Electron capture from Li²⁺ (n = 3) into O⁷⁺ (n = 7)

An electron in ℝ³ has H = −½Δ − 8/r_A − 3/r_B in atomic units, with A and B fixed R apart. In ξ = (r_A+r_B)/R and η = (r_B−r_A)/R, the level 8iσ of OLi¹⁰⁺ has axial angular momentum m = 0, one node in ξ and 6 nodes in η, and 9kσ has one more in η (the names are those of the united atom). How close do their energies E come for 20 ≤ R ≤ 35?

Bounds are rounded outwards (lower ones down, upper ones up). Percentages and the tables' bounds on the gap come from the printed numbers.

A's n = 7 parabolic state with n₁ = 1, n₂ = 5 has E ≈ −32/49 − 3/R − 63/(4R²) − 441/(8R³), and B's n = 3 state with n₂ = 1 has E ≈ −1/2 − 8/R + 32/R³. To order 1/R these uncertified curves meet at 5/(15/98) = 32.7, and with all their terms at 28.3. Their combinations have 5 + 1 = 6 or 7 nodes in η.

With E = −2p²/R², 2r_Ar_B(H−E) is the sum of X = −∂(ξ²−1)∂ + p²(ξ²−1) − 11Rξ on ξ > 1 and Y = −∂(1−η²)∂ + p²(1−η²) − 5Rη on |η| < 1. Both levels use X's second eigenvalue α, with Y's seventh or eighth β. Those never coincide, so 8iσ and 9kσ can't cross. As α + β grows with p and vanishes at a level, the level is above a trial energy exactly when α + β > 0 there. On Laguerre and Legendre series, X and Y are diagonal plus a sum of squares. Dropping the squares beyond a cut gives exact floors under α and β, and zeroing the coefficients beyond it gives ceilings.
At R = 28.4106 and p = 17.75662, 8iσ has α ≤ −229.3137 and β ≤ 229.3132, so α + β ≤ −0.0005, and 9kσ has α ≥ −229.3138 and β ≥ 229.3141, so α + β ≥ 0.0003. In Y, 315.3(1−η²) − 142.1η crests at η = −0.23 with the value 331.3, 102.0 above 8iσ's β ≈ 229.3, so the electron has to tunnel from B to A.

At 28.4106, cuts at N Laguerre and L Legendre terms give:
N | L | 8iσ | 9kσ | apart by at least | time
4 | 21 | [−0.799, −0.781] | [−0.782, −0.776] | overlap | 10 ms
4 | 24 | [−0.78186, −0.78124] | [−0.78139, −0.78112] | overlap | 10 ms
4 | 27 | [−0.78139, −0.78124] | [−0.78133, −0.78123] | overlap | 10 ms
5 | 27 | [−0.7812563, −0.7812515] | [−0.7812496, −0.7812470] | 0.0000019 | 10 ms
5 | 30 | [−0.78125255, −0.78125194] | [−0.78124814, −0.78124754] | 0.0000038 | 10 ms
6 | 30 | [−0.78125202, −0.78125199] | [−0.78124761, −0.78124759] | 0.00000438 | 10 ms

From 20 to 35 the two trade places. The last column has each one's probability (uncertified) of being on B's side of the crest in Y's potential.
R | 8iσ | 9kσ | gap ≤ | on B
20 | [−0.901, −0.900] | [−0.854, −0.853] | 0.048 | >0.99, 0.01
28.408 | [−0.781276, −0.781275] | [−0.781264, −0.781263] | 1.3×10⁻⁵ | 0.97, 0.03
28.41 | [−0.7812570, −0.7812569] | [−0.7812519, −0.7812518] | 5.2×10⁻⁶ | 0.75, 0.25
28.4106 | [−0.781252001, −0.781252000] | [−0.781247596, −0.781247595] | 4.41×10⁻⁶ | 0.49, 0.51
28.4113 | [−0.7812472, −0.7812471] | [−0.7812417, −0.7812416] | 5.6×10⁻⁶ | 0.20, 0.80
28.413 | [−0.781238, −0.781237] | [−0.781226, −0.781225] | 1.3×10⁻⁵ | 0.04, 0.96
35 | [−0.754, −0.753] | [−0.729, −0.728] | 0.026 | <0.01, >0.99

A table says nothing between its rows, but the product RE falls as R grows, by the virial theorem. So on a stretch [x, y] the gap is at least (y × 9kσ's floor at y − x × 8iσ's ceiling at x)/y. For instance,
on [34, 35], (34×0.756 − 35×0.729)/35 ≥ 0.00540;
on [33.08, 34], (33.08×0.759 − 34×0.735)/34 ≥ 0.00346;
on [32.32, 33.08], (32.32×0.762 − 33.08×0.742)/33.08 ≥ 0.00249;
on [28.410625, 28.410682], (28.410625×0.7812518 − 28.410682×0.781247)/28.410682 ≥ 3.23×10⁻⁶;
on [28.410569, 28.410625], (28.410569×0.7812522 − 28.410625×0.7812475)/28.410625 ≥ 3.16×10⁻⁶;
on [28.410513, 28.410569], (28.410513×0.7812526 − 28.410569×0.7812479)/28.410569 ≥ 3.16×10⁻⁶;
on [20.5, 21.7], (20.5×0.89 − 21.7×0.833)/21.7 ≥ 0.00778;
on [20, 20.5], (20×0.9 − 20.5×0.848)/20.5 ≥ 0.0300.
134 stretches prove a gap of at least 3.00×10⁻⁶, 176 stretches (3.0 s) prove 4.00×10⁻⁶, and 326 stretches (5.3 s) prove 4.35×10⁻⁶. So the least gap is in [4.35×10⁻⁶, 4.41×10⁻⁶], which fixes it to 1.4%; its top end is 0.00088% of Li²⁺'s n = 3 binding energy.

The slopes of the two series differ by 5/R² − 31.5/R³ − 261/R⁴ = 0.00442 at R = 28.4. With that, Landau–Zener theory (no bound) gives even odds of capture in one passage at the radial speed π(4.41×10⁻⁶)²/(2 ln 2 × 0.00442) = 1.0×10⁻⁸.